7 repelling beads joined by 11 springs

Classical beads a to g move in a plane. Each of the springs ab, ad, bc, bd, be, bf, cd, cf, cg, de, ef has the energy r²/2, and each of the 21 pairs of beads adds −ln r, r being their distance. Springs can cross. Enclose the lowest energy E₀.

Bounds are rounded outwards (lower ones down, upper ones up), the best c down, and energies in other dimensions up. Unless stated otherwise, gaps come from the printed bounds.

For any w > 0, −ln r ≥ m(w) − wr²/2 with m = (1 + ln w)/2, and equality at w = 1/r². Giving each pair a weight w leaves Σ m(w) plus a quadratic form in the positions, with the matrix Ω = L − L(w), where L is the springs' graph Laplacian and L(w) that of the weights. So Ω ⪰ 0 proves E₀ ≥ Σ m(w).

Equal weights. The degrees are 2, 5, 4, 4, 3, 3, 1, and det(λ − L) = λ(λ⁶ − 22λ⁵ + 191λ⁴ − 828λ³ + 1860λ² − 2002λ + 777). Its lowest nonzero root, 0.8545, must cover the eigenvalue 7w of L(w), so w = 0.122 (rounded down) and E₀ ≥ −11.59.

Paths. There are 11, 8, 2 pairs at graph distances D = 1, 2, 3. Try w = c/D². By Cauchy–Schwarz a pair's r² is at most D times the sum of r² along a shortest path, so it loads each spring there by c/D, shared equally among such paths. The eight heaviest loads, divided by c, are
cg: 1 + 3/2 + 2/3 = 3.1667
cd: 1 + (13/6)/2 + (5/6)/3 = 2.3611
bc: 1 + (11/6)/2 + (5/6)/3 = 2.1944
ab: 1 + 2/2 + (1/2)/3 = 2.1667
cf: 1 + (5/3)/2 + (1/3)/3 = 1.9444
de: 1 + (7/6)/2 + (1/3)/3 = 1.6944
ad: 1 + 1/2 + (1/2)/3 = 1.6667
bf: 1 + (4/3)/2 = 1.6667
Loads up to 1 keep Ω ⪰ 0, so c ≈ 0.3158. The unrounded c gives m ≈ −0.0763, −0.7695, −1.1750 and E₀ ≥ −9.35. Testing Ω directly allows c = 0.4201, for −6.35.

Free weights. E is convex in the Gram matrix of the beads, so its minimum in 6 dimensions is easy to find, and its unrounded distances give the best w, here rounded down.
pairs | D | r | w | m | r in 2D
ab | 1 | 1.572 | 0.404 | 0.04683 | 1.71
ad | 1 | 1.223 | 0.668 | 0.29827 | 1.08
bc | 1 | 1.431 | 0.488 | 0.14128 | 1.38
bd | 1 | 0.833 | 1.43 | 0.67884 | 0.73
be | 1 | 1.099 | 0.827 | 0.40502 | 0.98
bf | 1 | 1.215 | 0.677 | 0.30496 | 1.18
cd | 1 | 1.686 | 0.351 | −0.02348 | 1.70
cf | 1 | 1.366 | 0.535 | 0.18726 | 1.39
cg | 1 | 1.890 | 0.279 | −0.13827 | 1.89
de | 1 | 1.379 | 0.526 | 0.17877 | 1.51
ef | 1 | 1.194 | 0.701 | 0.32238 | 1.20
ac | 2 | 2.689 | 0.138 | −0.49025 | 2.76
ae | 2 | 2.144 | 0.217 | −0.26393 | 2.13
af | 2 | 2.770 | 0.13 | −0.52011 | 2.87
bg | 2 | 3.303 | 0.0916 | −0.69516 | 3.27
ce | 2 | 2.098 | 0.227 | −0.24140 | 2.16
df | 2 | 1.825 | 0.3 | −0.10199 | 1.90
dg | 2 | 3.473 | 0.0828 | −0.74566 | 3.48
fg | 2 | 3.002 | 0.11 | −0.60364 | 3.01
ag | 3 | 4.390 | 0.0518 | −0.98018 | 4.46
eg | 3 | 3.936 | 0.0645 | −0.87055 | 4.01
Ω has the diagonal 0.391, 1.082, 1.982, 0.642, 0.438, 0.547, 0.32, and exact elimination finds only the positive pivots 0.391, 0.174, 1.41, 0.02, 0.02, 0.002. So E₀ ≥ −3.112. Weights of 14 digits (<0.01 s) give −3.090, and with the best of 150 descents in 2D,
−3.090 ≤ E₀ ≤ −3.014.

Relative to the spring energy, which the virial theorem fixes at 10.5, the gap is 82% with equal weights, 60% with paths, 32% with the best c and 0.72% with free weights. The relaxed optimum spans 3 dimensions (numerically), with Σx² = 12.5, 3.54, 0.343 along its principal axes. The trial has Σx² = 13.0, 3.84. Of the gap, from unrounded values, 8.5% is the quadratic form Ω, and the tangents lose 91.5%, led by the rows of bd (22.6%), ad (18.7%) and be (16.9%). The best energies found in 1D (0.896) and in 3D (−3.089) obey the same bound.